Random isotopes in a harmonic square lattice: the zero-point energy

Atoms of mass 1 on the infinite square lattice have one displacement x each. A site has 4 neighbours. A bond costs ½K(x_i − x_j)², with K = 1, and each site has a tether 2x². Independently, with probability 1/2, each atom has its mass multiplied by 4.
Bound the quantum ground-state energy per atom, e, with ħ = 1.

Bounds and ranges, including those in percent, are rounded outwards (lower ends down, upper ends up). Gaps and other percentages come from the printed bounds.

Let ξ = 1 or 1/4 be the factor on an atom's inverse mass, so that ξ_k = ⟨ξᵏ⟩ = 5/8, 17/32, 65/128, 257/512, 1025/2048. With D the force-constant matrix in mass-weighted coordinates, e = ½ tr √D per atom. This is 1.402628 to 1.402629 if every ξ = 1, and 0.701314 to 0.701315 if every ξ = 1/4. It is jointly concave in the ξ's and, as a trace norm, jointly convex in their square roots. By Jensen's inequality, the uniform crystal with ξ = 5/8 gives e ≤ 1.1089, and that with ξ = 9/16 = ⟨√ξ⟩² gives e ≥ 1.0519. The latter is also the energy of two pure domains, up to rounding.

At most μ₀ = 1 mode per atom can have ω > 0. The moments μ_k = tr Dᵏ per atom are sums over closed walks on the atoms. Staying has the weight 8/m, and stepping along a bond −K/m. Using one atom j times brings a factor ξ_j:
μ₁ = 8ξ₁ = 5
μ₂ = 64ξ₂ + 4ξ₁² = 569/16
μ₃ = 512ξ₃ + 96ξ₁ξ₂ = 2335/8
μ₄ = 4096ξ₄ + 1024ξ₁ξ₃ + 516ξ₂² + 24ξ₁²ξ₂ + 8ξ₁⁴ = 1296809/512
μ₅ = 32768ξ₅ + 10240ξ₁ξ₄ + 10400ξ₂ξ₃ + 480ξ₁²ξ₃ + 480ξ₁ξ₂² + 320ξ₁³ξ₂ = 5795725/256

Now 2e sums ω over the modes, and μ_k sums ω²ᵏ. By Hölder's inequality, e ≤ ½√(μ₀μ₁) ≤ 1.1181 and e ≥ ½√(μ₁³/μ₂) ≥ 0.9374. Polynomials that are nonnegative for ω ≥ 0 and have no odd power beyond ω, summed over the modes, do better:
(ω − 1.5)²(ω − 3)²(ω² + 9ω + 24.75) = ω⁶ − 27ω⁴ + 379.6875ω² − 820.125ω + 501.1875 ≥ 0, so 1640.25e ≤ 501.1875μ₀ + 379.6875μ₁ − 27μ₂ + μ₃, or e ≤ 1.0556.
ω(ω − 1.5)²(ω − 3)²(44ω³ + 396ω² + 1251ω + 1458) = 44ω⁸ − 1026ω⁶ + 8322.75ω⁴ − 33716.25ω² + 29524.5ω ≥ 0, so 59049e ≥ 33716.25μ₁ − 8322.75μ₂ + 1026μ₃ − 44μ₄, or e ≥ 1.0266.

Such polynomials with n double roots need the moments up to μ_2n, and the best roots are Gauss nodes. The moments are exact, from an expansion in the fluctuations of ξ with the listed number of terms.
n | μ_2n/μ_(2n−1) | terms | e ≥ | e ≤ | gap/upper bound | seconds from n − 1 to n
2 | 8.68 | 224 | 1.0307 | 1.0554 | 2.3% | 0.003
3 | 9.13 | 1250 | 1.05008 | 1.05280 | 0.26% | 0.006
4 | 9.44 | 6400 | 1.05173 | 1.05255 | 0.078% | 0.02
5 | 9.68 | 30996 | 1.052285 | 1.052477 | 0.018% | 0.09
6 | 9.87 | 147402 | 1.052440 | 1.052469 | 0.0028% | 0.6
7 | 10.0 | 685024 | 1.052458 | 1.052468 | 0.00095% | 3
In all, 1.052458 ≤ e ≤ 1.052468.

The random mixture lies 0.046% to 0.048% above two pure domains, so zero-point motion strictly favours demixing. At other probabilities, with n = 7:
probability | μ₁ | μ₂ | e ≥ | e ≤ | excess over domains
0.1 | 7.4 | 61.4225 | 1.332674 | 1.332678 | 0.013% to 0.014%
0.25 | 6.5 | 51.640625 | 1.227669 | 1.227674 | 0.030% to 0.031%
0.75 | 3.5 | 19.765625 | 0.877005 | 0.877014 | 0.041% to 0.043%
0.9 | 2.6 | 10.4225 | 0.771617 | 0.771624 | 0.022% to 0.024%